Weighted clusters for a compass-type model on an eight-coordinated tetragonal net, K = (1, 0.5)

Spins 1/2 with Pauli matrices σ = (X, Y, Z) sit on an infinite eight-coordinated tetragonal net. Its 3D cell has four sites (A1 to A4), and A4(0,0,−1) is A4 shifted by (0,0,−1) cells. Each cell's 16 bonds form two symmetry classes:
class 1, K₁ = 1: x-bonds A1–A2, A1–A3, A2–A4(0,0,−1), A3–A4(0,0,−1); y-bonds A1–A2(0,1,−1), A1–A3(−1,0,−1), A2–A4(−1,0,1), A3–A4(0,1,1) (making separate nets)
class 2, K₂ = 0.5: z-bonds A1–A2(0,1,0), A1–A2(0,0,−1), A1–A3(−1,0,0), A1–A3(0,0,−1), A2–A4, A2–A4(−1,0,0), A3–A4, A3–A4(0,1,0) (making a connected net)
H = Σ K σᵞᵢσᵞⱼ counts each bond once. Here γ is the bond's own axis. Bound the ground-state energy per site, e.

Bounds are rounded outwards (lower ones down, upper ones up). Gaps and percentages come from the printed numbers.

Let k₁, k₂ be the means of ⟨σᵞσᵞ⟩ over each class. Then e = 2k₁ + k₂. A symmetry that permutes the bonds' axes permutes X, Y and Z with them, by a rotation that includes time reversal if the permutation is odd. A site's half of its bonds splits by axis into anticommuting sums, with norms (1, 1, 1) at A1. Their squares add, so e ≥ −√(1² + 1² + 1²) ≥ −1.7321.

Any state bounds e from above. These repeat a unit along the given cell vectors, perhaps with commuting or disjoint gates on top, so that interval arithmetic can evaluate them on the infinite lattice.
optimized unit | repeated by | e ≤
four unentangled spins | (1,0,0) (0,1,0) (0,0,1) | −1 + 10⁻⁶
four spins with 16 commuting gates exp(−iθSᶻSᶻ), one a bond, in local axes | (1,0,0) (0,1,0) (0,0,1) | −1.2286
one 16-site cluster | (1,0,0) (0,2,0) (0,0,2) | −1.1614
one 16-site cluster joined by four 4-site gates | (1,1,−1) (1,0,1) (0,1,2) | −1.2646

For Anderson's cluster bound, spread one cell's total couplings, 8 for k₁ and 4 for k₂, over the matching terms in a cluster, to make an operator W. Averaged over its symmetry copies, ⟨W⟩ = 4e in the ground state, so e ≥ λ/4 for its lowest eigenvalue λ. The weights can be tuned, and other terms added with weights that cancel over equivalent places, since neither changes that average. These are five of 38 clusters tried with tuned weights, each the best trade-off of bound and simplicity in its size range, except III, picked as a weaker contrast:
I, a class-2 bond with four of its 14 neighbours: A1, A2(0,1,0), A1(0,0,1), A2(0,1,−1), A3, A4(0,1,−1)
II, a class-2 bond with six of its 14 neighbours: A1, A2(0,1,0), A3(−1,0,0), A4(−1,1,0), A1(0,0,1), A2(0,1,−1), A3, A4(0,1,−1)
III, a class-2 square with four of its 20 neighbours: A1, A2(0,0,−1), A4(0,0,−1), A3(0,0,−1), A2, A3, A1(0,0,−1), A4(0,0,−2)
IV, a class-2 bond with eight of its 14 neighbours: A1, A2(0,1,0), A3(−1,0,0), A4(−1,1,0), A1(0,0,1), A2(0,1,−1), A3, A4(0,1,−1), A2, A1(0,1,0)
V, a class-2 bond with ten of its 14 neighbours: A1, A2(0,1,0), A3(−1,0,0), A4(−1,1,0), A1(0,0,1), A2(0,1,−1), A3, A4(0,1,−1), A3(−1,0,−1), A4(−1,1,1), A2, A1(0,1,0)

The table has certified lower bounds on e, with the number of free weights in brackets. The gap is from a row's best bound to the best trial state's energy, relative to that energy's magnitude, 1.2646.
cluster | sites | bonds by class | equal weights | tuned weights | added pair terms | added four-site terms | gap | seconds
I | 6 | 4+3 | −1.8969 | −1.7321 (2) | −1.7321 (9) | −1.7321 (17) | 37% | 0.2
II | 8 | 6+6 | −1.7854 | −1.6181 (5) | −1.6181 (19) | not run | 28% | 0.3
III | 8 | 8+4 | −2.1358 | none free | −2.0744 (4) | −2.0744 (7) | 64% | 0.4
IV | 10 | 8+8 | −1.7619 | −1.5893 (7) | −1.4922 (38) | not run | 18% | 1
V | 12 | 12+8 | −1.7982 | −1.5766 (9) | −1.4387 (68) | not run | 14% | 44
On V, tuned weights close 42% of the gap from −1.7982 and added pair terms 26%. The 6 sites of I beat the 8 of III by 0.3423.

Number the sites of V from 1 to 12. Each row's terms share its weight evenly.
for | terms | equal weight | mean in a ground state of that W | tuned weight
k₁ | 1–6, 2–5 | 4/3 | −0.623 | 2.51
k₁ | 1–7, 2–8 | 4/3 | −0.617 | 1.99
k₁ | 1–9, 2–10 | 4/3 | −0.710 | 1.45
k₁ | 1–11, 2–12 | 4/3 | −0.617 | 1.99
k₁ | 3–5, 4–6 | 4/3 | −0.787 | 0.54
k₁ | 3–10, 4–9 | 4/3 | −0.954 | −0.48
k₂ | 1–2 | 0.5 | −0.166 | 1.73
k₂ | 1–3, 2–4 | 1 | −0.194 | 1.56
k₂ | 3–4 | 0.5 | −0.231 | −0.14
k₂ | 5–7, 6–8 | 1 | −0.529 | 0.43
k₂ | 5–11, 6–12 | 1 | −0.529 | 0.42
Equal weights let k₁ be −0.954 on 3–10 but −0.617 on the equivalent 1–7. Tuning gives these two terms the weights −0.24 and 1.0, and both means become −0.606 in a mixture of the tuned W's lowest states. With these rounded weights, interval Cholesky factorization proves W ≥ −6.3067, so e ≥ −1.5767. The table's −1.5766 comes from a separate certificate, with the weights tuned to seven decimals.

That optimum still tells apart operators that the lattice makes equivalent. Added terms equalize the set below, the best of up to four tried, using two of the 59 further free weights.
added terms | mean beforehand | weight
Y₁Y₄, Y₂Y₃ | 0.419 | −1.323
Y₅Y₁₀, Y₆Y₉ | 0.899 | 0.539
X₇X₁₁, X₈X₁₂ | 0.899 | 0.784
The eleven earlier weights are now 1.973, 2.36, 1.97, 2.363, −0.334, −0.332, 2.191, 1.97, −0.164, 0.001, 0.002. With this rounding, W ≥ −5.7568, so e ≥ −1.4392, a gain of 0.1375. The table's −1.4387 comes from a separate certificate, with all 68 free weights tuned to seven decimals.

The best lower bound is the table's entry for V with added pair terms, whose certificate isn't printed. So −1.4387 ≤ e ≤ −1.2646, which is 0.2646 to 0.4387 below the unentangled state's −1. Diagonalizing 16 sites with periods (1,1,0) (1,−1,−1) (0,0,2) gives an uncertified −1.2928.
uncertified mean | optimum of cluster V | best trial state | difference × coefficient in e
k₁ | −0.4849 | −0.2831 | 0.4036
k₂ | −0.4689 | −0.6984 | −0.2295
The last column adds up to 0.1741, which is cluster V's gap.

Retuning cluster IV, without added terms, at other values of K₂ gives these bounds, beside its uncertified means:
K₂ | e ≥ | k₁ | k₂
−0.1 | −1.4204 | −0.70 | 0.06
0.1 | −1.4204 | −0.70 | −0.06
0.3 | −1.4723 | −0.68 | −0.20
0.7 | −1.7909 | −0.47 | −0.61
0.9 | −2.0720 | −0.34 | −0.78
1.3 | −2.7623 | −0.19 | −0.92
Used as a trial state at another K₂, the original ground state has energy e + (2k₂)(K₂ − 0.5), which can't be below that row's bound. Since e ≤ −1.2646, K₂ = 1.3 gives k₂ ≥ (−2.7623 + 1.2646)/1.6 ≥ −0.937 and K₂ = −0.1 gives k₂ ≤ (−1.4204 + 1.2646)/(−1.2) ≤ 0.130.